Is there a gap in a qubit chain with the move 011 ↔ 101?

Each site of an infinite chain has the states |0⟩, |1⟩, and H = Σhᵢ, where hᵢ acts on 3 consecutive sites as P₁ + P₂, with orthogonal projectors on
P₁: 2|011⟩ − 3|101⟩
P₂: |001⟩
Bound Δ, the infimum of the positive spectrum over all finite defects and domain walls between zero-energy states.

All bounds are rounded outwards (lower ones down, upper ones up). The percentage width comes from the printed bounds, as does the percentage after “at least”, which is rounded down.

The moves conserve the count N(1). Up to period 3, the repeating patterns on which no term acts are 0 and 1.

Upper bounds. H maps a finite defect in such patterns only to other shapes and positions of it, and any positive level among these is at least Δ (z is the Bloch phase per step, tried at ±1). A search of hundreds of defects for low levels gave these examples:
- …000 11001 000… and …000 101001 000… form a closed class, which stays in place. On it 13H = [[30,−6], [−6,35]]. Here the lowest level is 2.
- …000 1 000… cannot move. On it H = 1.
- …111 0 111… only hops, in steps of 1. On it 13H = 13 − 6z − 6z⁻¹. At z = 1 this is 1/13.

On 4 sites, h₁+h₂ splits the strings on which it acts into connected classes:
0001 (and 2 more with this spectrum): 1
0011 0101: [[17,−6], [−6,9]]/13, characteristic polynomial 13x² − 26x + 9, eigenvalues (13 − 2√13)/13, (13 + 2√13)/13
0110 1010: [[4,−6], [−6,9]]/13, eigenvalues 0, 1
0111 1011 1101: [[4,−6,0], [−6,13,−6], [0,−6,9]]/13, eigenvalues 0, 7/13, 19/13

On 5 sites, h₁+h₂+h₃ has these classes:
00001 (and 6 more with this spectrum): 1
00011 00101: [[17,−6], [−6,22]]/13, eigenvalues 1, 2
00110 01010: [[17,−6], [−6,9]]/13, characteristic polynomial 13x² − 26x + 9, eigenvalues (13 − 2√13)/13, (13 + 2√13)/13
00111 01011 01101 10011 10101: [[17,−6,0,0,0], [−6,13,−6,0,0], [0,−6,13,0,−6], [0,0,0,17,−6], [0,0,−6,−6,18]]/13, eigenvalues 0.308, 0.795, 1.21, 1.69, …
01100 10100: [[4,−6], [−6,9]]/13, eigenvalues 0, 1
01110 10110 11010: [[4,−6,0], [−6,13,−6], [0,−6,9]]/13, eigenvalues 0, 7/13, 19/13
01111 10111 11011 11101: [[4,−6,0,0], [−6,13,−6,0], [0,−6,13,−6], [0,0,−6,9]]/13, characteristic polynomial x(x − 1)(169x² − 338x + 97), eigenvalues 0, (13 − 6√2)/13, 1, (13 + 6√2)/13

A short certificate, checked exactly, is M = 0.4{h₁,h₂} + 0.6{h₂,h₃} + {h₁,h₃} + ΣᵢΣ_P aᵢ(P) Pᵢ ≥ 0, where h = ΣP:
projector | a₁, a₂, a₃ | 1 − Σa
P₁ | 0.2, 0.45, 0.28 | 0.07
P₂ | 0.4, 0.4, 0.13 | 0.07
The anticommutators have total weight 1 at each distance up to 2, as in H², and farther terms commute and have products ≥ 0. So the translates of M add up to at most H² − 0.07H, and Δ ≥ 0.07.

Lower bounds. Let εₘ be the least nonzero level of m consecutive terms with open ends. Terms more than 2 apart commute, so their products are ≥ 0, and ‖h‖ ≤ 1. Squaring the block and adding its translates, as Knabe did, then gives Δ ≥ (mεₘ − 2²)/(m − 2), which no length below makes positive. More flexibly, a semidefinite program makes Σᵢⱼhᵢhⱼ/(m − |i − j|) − γΣhᵢ/m + Y⊗1 − 1⊗Y ≥ 0 on the block, where Y acts on the excited states of m − 1 terms, within each class of strings that they connect. Over all translates Y cancels and only distant products are missing, so H² ≥ γH and Δ ≥ γ.
m | largest matrix | εₘ ≥ | in the class of | unknowns in Y | γ | seconds
3 | 5 | 0.3082 | 00111 | 10 | 0.0769230 | 0.04
4 | 9 | 0.2332 | 001111 | – | not run | 0.02
5 | 14 | 0.1890 | 0011111 | – | not run | 0.03
6 | 28 | 0.1610 | 00111111 | – | not run | 0.04
7 | 48 | 0.1422 | 001111111 | – | not run | 0.05
8 | 90 | 0.1291 | 0011111111 | – | not run | 0.1
9 | 165 | 0.1195 | 00111111111 | – | not run | 0.2

What mattered at m = 3. Each version of that inequality is limited by a worst block state (uncertified), whose products at distance 0, 1, … add up to about the best γ, in units of its energy. With Y = 0 it has 32, 47, 21% of its energy on successive terms, whereas Y forces equal shares.
version | % of its energy in the leading parts of h | products by distance | γ
Y = 0 | P₁: 67, P₂: 33 | 1.000, −0.976, −0.104 | none
full | P₁: 100 | 1.0000, −0.9231, ≈0 | 0.0769230

So 0.0769230 ≤ Δ ≤ 1/13, a width of under 0.001% of the upper bound. The level ε₉ exceeds Δ by at least 55%.